Lattice gas on the Shastry–Sutherland lattice, with a hard core, V₃ and V₄

The infinite Shastry–Sutherland lattice has sites (1,−2), (−2,−1), (2,1), (−1,2), repeated with periods (6,0) and (0,6), with metric R² = x² + y². Each site has an occupation n = 0 or 1, and H = Σ V nᵢnⱼ, counting each pair once, with couplings labelled by symmetry class. No two particles may form a pair of class 1 or 2.

class | R² | example | pairs per site
1 | 8 | (4,−1) to (2,1) | 1/2
2 | 10 | (2,1) to (−1,2) | 2
3 | 20 | (−2,−1) to (2,1) | 1
4 | 32 | (1,−2) to (5,2) | 1/2

Bound the least energy per site E₀ at each density θ from 0 to close packing, for (V₃, V₄) = (6, 5), (−3, 1), (3, −2), (6, −1) and (2, −1).

With spatial averages θ = ⟨n⟩ and P = ⟨nᵢnⱼ⟩, the energy per site is E = V₃P₃ + (1/2)V₄P₄. An inequality that holds in every state of a small cluster can be averaged over all the cluster's symmetry images. That makes it a linear constraint on these moments in any configuration, periodic or not. Below, a, b, c, … are the values on a cluster's sites, in order, and brackets give the classes of their pairs. Coexisting domains of two structures attain the chord between their points (θ, E). Kanamori's method proves a chord to be E₀ by writing E minus the chord as a sum of nonnegative terms.

For (6, 5), E = 6P₃ + (5/2)P₄. A search of periodic cells suggests these structures, with moments (θ, P₃, P₄):
I: the empty lattice; (0, 0, 0); E = 0
II: particles only where x − y ≡ 1 mod 3 (4-site cell); (1/4, 0, 0); E = 0
III: particles only where y ≡ 1, 5 mod 9 (12-site cell); (1/3, 1/6, 1/3); E = 11/6

Chord I–II is exact, as E = 6P₃ + (5/2)P₄ ≥ 0.
On the rhombus a (1,−2), b (4,−1), c (2,1), d (5,2) [ab, ac, bc, bd, cd excluded; ad in class 4], the integer N = a+b+c+d has ⟨N⟩ = 4θ and ⟨N²⟩ = 4θ + 2P₄, so (N−1)(N−2) ≥ 0 gives L₁ = 1 − 4θ + P₄ ≥ 0.
On the square a (1,−2), b (−2,−1), c (2,1), d (−1,2) [ab, ac, bd, cd excluded; ad, bc in 3], N = a+b+c+d has ⟨N⟩ = 4θ and ⟨N²⟩ = 4θ + 4P₃, so (N−1)(N−2) ≥ 0 gives L₂ = 1 − 4θ + 2P₃ ≥ 0.
Chord II–III is exact, as E − (22θ − 11/2) = (5/2)L₁ + 3L₂ ≥ 0.
On (1,−2), (5,2) [in class 4], L₃ = ⟨b(1−a)⟩ = θ − P₄ ≥ 0.
Also 1/3 − θ = (1/3)L₁ + (1/3)L₃, so III is close-packed.

So at chemical potential μ the ground state has θ = 1/4 for 0 < μ < 22. A linear program at fixed θ also bounds E₀, starting from the range that the one-site moment leaves each term alone (Fréchet's inequalities). The table gives its bound at the θ of II and III as larger clusters are admitted, and the worst gap there, relative to |E| = 11/6 of III.

θ | 1/4 | 1/3 | gap
each term alone (Fréchet) | 0 | 0 | 100%
plus L on ≤ 4 sites | 0 | 11/6 | 0

For (−3, 1), E = −3P₃ + (1/2)P₄. The candidates are:
I: θ = 0, E = 0
IV: particles only where x − y ≡ 1, 11 mod 12 (8-site cell); (1/4, 1/4, 0); E = −3/4
III: θ = 1/3, E = −1/3

On a (−1,2), b (1,−2), c (5,2), d (1,4) [da excluded; ab, cd in 3; bc in 4], one of a = b, b = c, c = d, d ≠ a must fail. Their failure rates obey 2(2θ − 2P₃) + (2θ − 2P₄) + (1 − 2θ) ≥ 1, or L₄ = 2θ − 2P₃ − P₄ ≥ 0.
Chord I–IV is exact, as E + 3θ = (3/2)L₄ + 2P₄ ≥ 0.
Chord IV–III is exact, as E − (5θ − 2) = 2L₁ + (3/2)L₄ ≥ 0.
So θ = 1/4 for −3 < μ < 5.

For (3, −2), E = 3P₃ − P₄. The candidates are:
I: θ = 0, E = 0
V: particles only at (4,−7), (−1,−4), (7,−2), (2,1), (−7,2), (−2,5), (8,7), (−5,10), with periods (18,0), (0,18) (36-site cell); (2/9, 0, 2/9); E = −2/9
III: θ = 1/3, E = 1/6

Chord I–V is exact, as E + θ = L₃ + 3P₃ ≥ 0.
On a (1,−2), b (−2,−1), c (4,−1), d (2,1), e (−1,2), f (5,2), g (1,4), add these lines, whose means follow the arrows:
  −g − 2(b + d + e) → −7θ
  2(ae + bd + fg) → 6P₃
  −2af → −2P₄
  bg − cg → 0, in a further class 5, with R² = 34
  bc − ag → 0, in a further class 6, with R² = 36
Over 23 allowed states the least sum is −2, so L₅ = 2 − 7θ + 6P₃ − 2P₄ ≥ 0.
Chord V–III is exact, as E − ((7/2)θ − 1) = (1/2)L₅ ≥ 0.
So θ = 2/9 for −1 < μ < 7/2.

For (6, −1), E = 6P₃ − (1/2)P₄. The candidates are:
I: θ = 0, E = 0
V: θ = 2/9, E = −1/9
VI: particles only at (4,−13), (14,−11), (−1,−10), (−11,−8), (4,−7), (10,−7), (−7,−4), (−1,−4), (7,−2), (13,−2), (−4,1), (2,1), (−13,2), (7,4), (−8,5), (2,7), (−13,8), (11,8), (−8,11), (−2,11), (8,13), (14,13), (−11,16), (−5,16), with periods (30,0), (0,30) (100-site cell); (6/25, 0, 4/25); E = −2/25
II: θ = 1/4, E = 0
III: θ = 1/3, E = 5/6

Chord I–V is exact, as E + (1/2)θ = (1/2)L₃ + 6P₃ ≥ 0.
Chord V–VI is exact, as E − ((7/4)θ − 1/2) = (1/4)L₅ + (9/2)P₃ ≥ 0.
On a (2,−5), b (−1,−4), c (5,−4), d (1,−2), e (7,−2), f (−2,−1), g (4,−1), k (−4,1), l (2,1), m (8,1), o (−1,2), p (5,2), r (1,4), s (7,4), t (−2,5), u (4,5), v (2,7), add:
  −(a + c + e + m) − 2(d + f + g + p + u) − 3(l + o + r) → −23θ
  3(do + pr) + 2(fl + lu) + ag + cd + ep + gm + kt + tv → 16P₃
  −lt − 2dp → −3P₄
  fr + ou − (bk + sv) → 0, in class 5
Over 1,140 allowed states the least sum is −6, so L₆ = 6 − 23θ + 16P₃ − 3P₄ ≥ 0.
Chord VI–II is not proved: E − (8θ − 49/24) = (25/24)L₂ + (1/6)L₆ + (5/4)P₃ ≥ 0 falls 1/24 short, at moments (1/4, 0, 1/12) for which no structure was found.
Chord II–III is not proved: E − (10θ − 61/24) = (37/24)L₂ + (1/6)L₆ + (1/4)P₃ ≥ 0 falls 1/24 short, at moments (1/4, 0, 1/12) for which no structure was found.
So θ = 2/9 for −1/2 < μ < 7/4. This leaves out the structures next to an unproved chord.

For (2, −1), E = 2P₃ − (1/2)P₄. The candidates are:
I: θ = 0, E = 0
V: θ = 2/9, E = −1/9
VI: θ = 6/25, E = −2/25
III: θ = 1/3, E = 1/6

Chord I–V is exact, as E + (1/2)θ = (1/2)L₃ + 2P₃ ≥ 0.
Chord V–VI is exact, as E − ((7/4)θ − 1/2) = (1/4)L₅ + (1/2)P₃ ≥ 0.
Chord VI–III is exact, as E − ((37/14)θ − 5/7) = (1/7)L₅ + (1/14)L₆ ≥ 0.
So θ = 2/9 for −1/2 < μ < 7/4 and θ = 6/25 for 7/4 < μ < 37/14.

The searches whose results were kept took 0.6 s.